Spectral gap of a quantum graph with twelve vertices and 15 wires

The wires are AJ, CD, FK, IL of length 1; AC, BI, DE, GH of length 2; AB, DG of length 3; BH, CE, EF, FG, HI of length 4. The Hamiltonian is −d²/dx², with ψ continuous and outgoing slopes that add up to zero at each vertex, so λ₁ = 0. Bound the gap λ₂. Which wire's length matters most?

Bounds are rounded outwards (lower ones down, upper ones up). Percentages and ratios come from the printed bounds.

Cutting AJ, FK or IL disconnects the graph, so rearrangement compares it only with an interval of the same length 38 (Nicaise): λ₂ ≥ π²/1444 ≥ 0.00683.

From above, take ψ linear on each wire, with A = 2, B = 9, C = −4, D = −5, E = −8, F = −9, G = −1, H = 6, I = 11, J = 2, K = −9, L = 11.

wire | ℓ | ∫ψ′² | ∫ψ | ∫ψ²
AB | 3 | 49/3 | 33/2 | 103
AC | 2 | 18 | −2 | 8
AJ | 1 | 0 | 2 | 4
BH | 4 | 9/4 | 30 | 228
BI | 2 | 2 | 20 | 602/3
CD | 1 | 1 | −9/2 | 61/3
CE | 4 | 4 | −24 | 448/3
DE | 2 | 9/2 | −13 | 86
DG | 3 | 16/3 | −9 | 31
EF | 4 | 1/4 | −34 | 868/3
FG | 4 | 16 | −20 | 364/3
FK | 1 | 0 | −9 | 81
GH | 2 | 49/2 | 5 | 62/3
HI | 4 | 25/4 | 34 | 892/3
IL | 1 | 0 | 11 | 121
all | 38 | 1205/12 | 3 | 1761

With its mean removed, λ₂ ≤ (1205/12)/(1761 − 3²/38) = 22895/401454 ≤ 0.05704.

On all such functions, ∫ψ′² − 0.054∫ψ² has the diagonal (1.725, 0.9213, 1.624, 1.725, 0.82, 1.338, 0.9213, 0.82, 1.624, 0.982, 0.982, 0.982) and the off-diagonals −1.009 for ℓ = 1, −0.518 for ℓ = 2, −0.3603 for ℓ = 3 and −0.286 for ℓ = 4. Of its pivots 1.73, 0.846, 1.45, 1.03, 0.263, 1.03, 0.249, −0.563, 2.05, 0.894, 0.338, 0.037, one is negative, so these functions' gap exceeds 0.054. The rest of a general ψ vanishes at the vertices, adds its energy without a cross term, and costs at least π²/16. By Cauchy–Schwarz, 1/λ₂ ≤ 1/0.054 + 16/π², so λ₂ ≥ 0.04965. Dividing the wires into equal elements, the same two arguments give:

length | nodes | lower | upper | width/upper | time
1 | 35 | 0.05380 | 0.05411 | 0.57% | 3 ms
1/2 | 73 | 0.053849 | 0.053923 | 0.14% | 6 ms
1/4 | 149 | 0.053859 | 0.053878 | 0.035% | 20 ms
1/8 | 301 | 0.0538614 | 0.0538661 | 0.0087% | 60 ms

On a wire of length ℓ, a solution of energy k² is fixed by its end values, which allows an exact count. The number of levels below k² is Σ⌊kℓ/π⌋ plus the number of negative Gaussian pivots of the vertex matrix with diagonal Σ cot kℓ and off-diagonals −1/sin kℓ.

Here every kℓ is below π, so only the pivots count.

k | pivots, A to L | count
0.23208 | 7.43, 3.61, 6.24, 4.40, 1.05, 4.25, 0.707, −5.60, 7.51, 3.38, 1.38, 7.8×10⁻⁵ | 1
0.23209 | 7.42, 3.61, 6.24, 4.40, 1.05, 4.25, 0.706, −5.61, 7.51, 3.38, 1.38, −0.00023 | 2

The count alone gives 0.0538611 ≤ λ₂ ≤ 0.0538658, and its lower bound is 7.9 times the first one. The elements' best lower bound is sharper, so in all 0.0538614 ≤ λ₂ ≤ 0.0538658.

Shortening a wire cannot lower λ₂. Here each in turn loses a length of 1/2.

wire | trial ψ at its vertices | new λ₂ ≥ | new λ₂ ≤ | change of midpoint
FG | −9, −1 | 0.055381 | 0.055382 | +2.8%
AB | 2, 9 | 0.055904 | 0.055905 | +3.8%
GH | −1, 6 | 0.058012 | 0.058013 | +7.7%
AC | 2, −4 | 0.056039 | 0.056040 | +4.0%
HI | 6, 11 | 0.055546 | 0.055547 | +3.1%
CE | −4, −8 | 0.054736 | 0.054737 | +1.6%
DG | −5, −1 | 0.054416 | 0.054417 | +1.0%
BH | 9, 6 | 0.054963 | 0.054964 | +2.0%
DE | −5, −8 | 0.055052 | 0.055053 | +2.2%
BI | 9, 11 | 0.055604 | 0.055605 | +3.2%
CD | −4, −5 | 0.054419 | 0.054420 | +1.0%
EF | −8, −9 | 0.055125 | 0.055126 | +2.3%
AJ | 2, 2 | 0.053898 | 0.053900 | +0.07%
FK | −9, −9 | 0.055019 | 0.055020 | +2.1%
IL | 11, 11 | 0.055596 | 0.055597 | +3.2%

Among these, the largest rise is 7.7%, for GH.